Torsional levels of pyridine-2-carbaldehyde

Let φ be the N–C–C–O dihedral angle of pyridine-2-carbaldehyde (SMILES O=Cc1ccccn1). In cm⁻¹, on 2π-periodic functions,

H = −(d/dφ)F(d/dφ) + V, F = 1.84 + 0.01 cos φ + 0.11 cos 2φ,
V = 1928 + 774 cos φ − 1197 cos 2φ + 43 cos 4φ.

V was fitted to MP2/def2-TZVP energies along a relaxed scan (rms error 6 cm⁻¹), and F to the inverse reduced moment of inertia; the rounded numbers define H. Let E₀ < E₁ < … be the levels whose states are even in φ. Bound the ground level E₀ and the spacings above it, and find what they prove about the shape of pyridine-2-carbaldehyde. All claims are about this model, not about experiment.

Bounds, including derived ones, the tabulated min U and any figure marked "at least", are rounded outwards (lower ones down, upper ones up). Percentages come from the printed numbers.

Between 0° and 180°, V peaks at 82° (3222.8). The well at 0° has V = 1548.000 and V″ = 3326.00, so its harmonic quantum is √(2·1.96000·3326.00) = 114.184 and its harmonic ground level 1605.092. The well at 180° has V = 0.000 and V″ = 4874.00, so its harmonic quantum is √(2·1.94000·4874.00) = 137.518 and its harmonic ground level 68.759.

For any S(φ), Barta's inequality with exp S gives E₀ ≥ min U, where U = V − (FS′)′ − FS′². A cosine series S makes U a polynomial in cos φ, whose minimum is checked by Sturm's theorem.

S = −35.2 cos φ gives U ≈ 822.157 + 708.070 cos φ − 125.582 cos 2φ − 2.710 cos 3φ + 77.074 cos 4φ, with the minimum 68.092 at 173°.

S = −41.93 cos φ − 1.678 cos 2φ gives a U with the minima 68.7701 at 71° and 68.2794 at 173°.

S = −41.4933426 cos φ − 0.973673 cos 2φ + 0.2616829 cos 3φ gives a U with the minima 68.381572 at 112°, 68.372398 at 168° and 68.372399 at 180°.

cosines in S | best min U found | distance to the upper bound 68.372466, relative to the zero-point energy 68.4 | time
1 | 68.09 | 0.41% | 70 ms
2 | 68.279 | 0.14% | 100 ms
3 | 68.372397 | 0.00010% | 200 ms

Excited levels need another argument. Keep cos mφ for m ≤ M. Within the omitted waves H ≥ 1.72m², and only the first 4 of them couple back, so a finite matrix bounds every level from below. That floor passes E₆ only from m ≈ √(1605/1.72) = 30.5. The upper ends are Ritz values, and the results after this table use M = 48. Rows that would repeat the one above are left out.

M | E₀ | E₆ | time
12 | [−131, 71] | [497, 2155] | 10 ms
18 | [68.25, 68.39] | [832, 1829] | 10 ms
24 | [68.372442, 68.372477] | [1186, 1605] | 20 ms
30 | [68.372465, 68.372466] | [1391, 1605] | 30 ms
36 | [68.372465, 68.372466] | [1604.643310, 1604.643311] | 40 ms

In this table Barta's bound with 3 cosines is passed at M = 24. The lowest harmonic level, 68.759, is too high by at least 0.38.

With E₁ in [339.9500, 339.9501], the spacing E₁ − E₀ is 271.57 to 271.58. The same truncation works in the other sector, where the bounds are subtracted before rounding. Among sin mφ, the lowest level is 136.38 to 136.39 above E₀. E₀ is about 3154.4 below the lowest peak, at 82°.

Which levels belong to the well at 0°? A Ritz vector's residual, over the certified distance to the neighbouring levels, bounds the error in any probability (Davis–Kahan), here by 5×10⁻⁸. The weights from 0° to 82°, with its symmetric images, are:

level | energy | weight
E₀ | [68.372465, 68.372466] | ≤ 0.001
E₁ | [339.9500, 339.9501] | ≤ 0.001
E₂ | [606.5660, 606.5661] | ≤ 0.001
E₃ | [867.7717, 867.7718] | ≤ 0.001
E₄ | [1123.1012, 1123.1013] | ≤ 0.001
E₅ | [1372.0601, 1372.0602] | ≤ 0.001
E₆ | [1604.643310, 1604.643311] | ≥ 0.999

So E₆ is the first of these levels to lie mostly in that range, and it is below the well's rim, 3222.8. That conformer of pyridine-2-carbaldehyde is 1536.2 to 1536.3 cm⁻¹ above the ground level. Against the well at 180°, the minima alone would say 1548.00, and the harmonic levels 1536.33.

Gaps and ratios use the printed bounds unless stated. Intermediate decimals and uncertified values are each rounded from full precision.